Thermal magnetization of the spin-½ anisotropic XY antiferromagnet in a field on the simple cubic lattice at T = 16

The infinite simple cubic lattice has a site at each integer (x,y,z). Bonds join sites that differ by (1,0,0), (0,1,0) or (0,0,1). Each site has Pauli matrices X, Y, Z, and H is the sum of 2 XᵢXⱼ + YᵢYⱼ over bonds and −2 Zᵢ over sites. Bound ⟨Z₁⟩, where spin 1 is on the site at (0,0,0), in any equilibrium state at temperature T = 16 that has all of H's symmetries.

Bounds are rounded outwards (lower ones down, upper ones up), unless marked "about". Gaps come from the printed numbers.

In equilibrium no local operator a can lower the free energy, which gives the energy–entropy balance ⟨a†[H,a]⟩/T ≥ ⟨a†a⟩ ln(⟨a†a⟩/⟨aa†⟩). The right side is convex, and so at least its tangent (1 + t)⟨a†a⟩ − c⟨aa†⟩ whenever c ≥ eᵗ.

Number the nearby sites 2 = (1,0,0), 3 = (−1,0,0), 4 = (0,1,0), 5 = (0,−1,0), 6 = (0,0,1), 7 = (0,0,−1), 8 = (2,0,0), 9 = (1,1,0), 10 = (1,−1,0), 11 = (1,0,1), 12 = (1,0,−1). Then [H, X₁] = −2iZ₁Y₂ − 2iZ₁Y₃ − 2iZ₁Y₄ − 2iZ₁Y₅ − 2iZ₁Y₆ − 2iZ₁Y₇ − 4iY₁ and [H, Z₁] = −4iY₁X₂ − 4iY₁X₃ + 2iX₁Y₂ + 2iX₁Y₃ − 4iY₁X₄ − 4iY₁X₅ + 2iX₁Y₄ + 2iX₁Y₅ − 4iY₁X₆ − 4iY₁X₇ + 2iX₁Y₆ + 2iX₁Y₇, and so on. Symmetry, with complex conjugation, reduces the averages needed below to m₁ = ⟨Z₁⟩, m₂ = ⟨X₁X₂⟩, m₃ = ⟨Y₁Y₂⟩ and m₄ = ⟨Z₁Z₂⟩. Each inequality is scaled to whole numbers.

For a lower bound:
a = X₂ + iY₂ has ⟨a†a⟩ = 2 − 2m₁, ⟨aa†⟩ = 2 + 2m₁ and ⟨a†[H,a]⟩ = −8 + 8m₁ − 24m₂ − 12m₃, and with t = 1/2, c = 5/3 gives −2 + 82m₁ − 18m₂ − 9m₃ ≥ 0.
The positive operator (1 + X₁X₃)(1 + Y₁Y₃) gives 1 + m₂ + m₃ − m₄ ≥ 0.
The positive operator (1 + Z₃)(1 + Z₁) gives 1 + 2m₁ + m₄ ≥ 0.
Added with weights 1, 7, 7, these make 12 + 96m₁ − 11m₂ − 2m₃ ≥ 0. As no m exceeds 1 in size, m₁ ≥ −25/96, about −0.260.

For an upper bound:
a = X₂ − iY₂ has ⟨a†a⟩ = 2 + 2m₁, ⟨aa†⟩ = 2 − 2m₁ and ⟨a†[H,a]⟩ = 8 + 8m₁ − 24m₂ − 12m₃, and with t = 1, c = 11/4 gives 8 − 36m₁ − 6m₂ − 3m₃ ≥ 0.
The positive operator (1 + X₁X₃)(1 + Y₁Y₃) gives 1 + m₂ + m₃ − m₄ ≥ 0.
The positive operator (1 − Z₃)(1 − Z₁) gives 1 − 2m₁ + m₄ ≥ 0.
Added with weights 1, 3, 3, these make 14 − 42m₁ − 3m₂ ≥ 0. As no m exceeds 1 in size, m₁ ≤ 17/42, about 0.405.

Imposing this for every a on k connected sites, at 12 equally spaced t up to ±0.6875, with stationarity and positive density matrices on k + 1 sites, is a semidefinite program. Gaps are relative to the last interval's midpoint, 0.118.
k | shapes of k sites | unknown averages | m₁ ≥ | m₁ ≤ | gap | time
1 | 1 | 4 | −0.216 | 0.364 | 492% | 0.09 s
2 | 1 | 20 | 0.030 | 0.203 | 147% | 0.2 s
3 | 2 | 164 | 0.056 | 0.179 | 104% | 6 s

At k = 3, the range is [−0.996, 0.996] without the balance inequalities, [0.025, 0.348] with only the negative t, [0.055, 0.179] with only the positive t, and [0.054, 0.183] with four t up to ±0.5625. Leaving out stationarity gives [0.054, 0.182]. At other temperatures, with the t spaced to suit, it is [0.028, 0.035] at T = 64, [0.049, 0.075] at T = 32, [−0.045, 0.391] at T = 8 and [−0.139, 0.592] at T = 4.